Local-energy lower bounds in the triplet M = 0⁺ sector of charges −1, −1, +5 with masses 1, 1, ∞ in a plane

Particles 1, 2 and 3 have charges −1, −1, +5 and masses 1, 1, ∞, and move in a continuous plane, with 1/r potentials. The first two are identical, with spin ½. With ħ = 1,
H = p₁²/2 + p₂²/2 − 5/r₁ − 5/r₂ + 1/r₁₂,
where r₁ and r₂ are measured from particle 3.
The triplet M = 0⁺ sector has angular momentum 0, even parity under reflection and antisymmetry in the positions of 1 and 2. Its continuum starts at E∞ = −50, the 1s energy of the pair (1, 3). Bound the bottom E₁ of its spectrum from below without knowing any higher level, with gaps relative to the binding energy B = E∞ − E₁.

Bounds and the final range are rounded outwards (lower ends down, upper ends up). Gaps come from the printed numbers.

Barta's inequality. Exchange symmetry forces a node on r₁ = r₂. Take φ = N exp(−S) with N = (r₂² − r₁²), which needn't be normalizable. Writing ψ = φf gives ⟨H⟩ = ∫ |φ|² Σᵢ|∇ᵢf|²/(2mᵢ) + ⟨Hφ/φ⟩, so E₁ is at least the infimum of the local energy Hφ/φ = V + Σᵢ(ΔᵢS − |∇ᵢS|² + 2∇ᵢS·∇ᵢN/N)/(2mᵢ), as the kinetic energy annihilates N. The poles of the potential V cancel if S's slope in each distance is exactly that pair's reduced mass times its attraction, divided by ½ (in a plane) plus the order of N's zero where that pair meets, here 1 × 5/0.5 and −0.5 × 1/1.5. That gives S₀ = 10r₁ + 10r₂ − (1/3)r₁₂ and, with θᵢ the angle at particle i,
Hφ/φ = −901/9 + (10/3) cos θ₁ + (10/3) cos θ₂ + 20/(r₁ + r₂),
whose last term is positive and vanishes far out. The rest is least on a straight line, since a stationary triangle would need all three cosines' coefficients to share a strict sign. With particle 1, 2 or 3 in the middle it is −901/9, −901/9 or −841/9, so E₁ ≥ −901/9. Dropping the repulsion gives −500/9, which is better. From above, 142 Hylleraas terms give E₁ ≤ −53.9086, which sets the scale B ≈ 3.909.

Cubic corrections. Take S = S₀ + P/(ℓ² + r₁² + r₂²) with ℓ = 1, where the cubic P leaves those slopes unchanged wherever two particles meet. Hφ/φ is concave in P, so the best P solves a convex problem. Its terms were dropped one at a time, always the one least missed on a sample of triangles. The table admits them in the reverse order, and gives the best bound so far:
term added | E₁ ≥ | gap/B
(r₁³ + r₂³) | −78 | 6.2
[r₁r₂(r₁ + r₂ − r₁₂) + r₁₂(r₁² + r₂²)/2] | −70.1 | 4.1
(r₁ + r₂)(r₁r₂ − r₁₂²) | −62.86 | 2.3
(r₁² + r₂²) | −62.76 | 2.3
r₁₂² | −62.2 | 2.1
r₁₂³ | −62.06 | 2.1
With all the terms, ℓ = 0.07 gives −71.3, ℓ = 0.2 gives −68.8 and ℓ = 0.6 gives −63.87.

Certificates. Clearing denominators turns Hφ/φ − E into a polynomial of degree 12, and its Bernstein coefficients are checked to be nonnegative on boxes of size and shape that cover all triangles, however large. With P's coefficients rounded, which can cost a little,
P = −6.3(r₁³ + r₂³) proves E₁ ≥ −78;
P = −6.6(r₁³ + r₂³) − 2.2[r₁r₂(r₁ + r₂ − r₁₂) + r₁₂(r₁² + r₂²)/2] proves E₁ ≥ −70.1;
P = −6(r₁³ + r₂³) − 0.35(r₁ + r₂)(r₁r₂ − r₁₂²) − 2.4[r₁r₂(r₁ + r₂ − r₁₂) + r₁₂(r₁² + r₂²)/2] proves E₁ ≥ −63.09. On a few triangles, the local energy of S₀ compares as follows with that for the last P, whose three parts use the unrounded slopes:
r₁, r₂, r₁₂ | Hφ/φ for S₀ | S's three slopes | V | terms linear in S | quadratic term | Hφ/φ
0.3, 0.6, 0.6 | −74.1 | 8.43, 5.53, −0.147 | −23.33 | 16.28 | −49.81 | −56.86
0.3, 1.5, 1.8 | −82.3 | 10.1, 2.22, −0.172 | −19.44 | 17.25 | −51.27 | −53.46
0.6, 0.9, 1.2 | −81.6 | 7.10, 4.07, 0.198 | −13.1 | 0.4 | −35.2 | −47.9
0.9, 1.2, 1.5 | −85.9 | 6.36, 3.85, 0.312 | −9.06 | −1.76 | −29.90 | −40.72
1.2, 1.5, 0.3 | −92.7 | 5.89, 4.36, −0.235 | −4.17 | −2.05 | −27.27 | −33.49
1.8, 2.4, 3 | −90.7 | 6.57, 3.73, 0.505 | −4.5 | −1.2 | −32.3 | −38.0

What holds the cubic bound down at ℓ = 1. The dual optimum (uncertified) is a distribution over the triangles where Hφ/φ is least, here with r₁ ≤ r₂. Each row merges nearby triangles and shows the heaviest:
weight | r₁, r₂, r₁₂
41% | infinitely large, as 0.01 : 1.00 : 0.99 (flat)
34% | 4.4, 16.0, 20.4 (flat)
13% | ≈ 0, 0.715, 0.715 (flat)
12% | 0.305, 0.319, 0.624 (flat)
< 1% | all others

Higher degrees. Take S = S₀ + P/(ℓ² + r₁² + r₂²)ⁿ, with P of degree 2n + 1 and ℓ from a coarse scan:
n | coefficients | ℓ | E₁ ≥ | gap/B | seconds
1 | 6 | 1 | −62.06 | 2.1 | 0.5
2 | 23 | 1 | −54.656 | 0.19 | 3
3 | 55 | 0.9 | −54.067 | 0.041 | 10
4 | 106 | 0.6 | −53.9395 | 0.0079 | 70
So −53.9395 ≤ E₁ ≤ −53.9086. The binding energy lies between 3.9086 and 3.9395.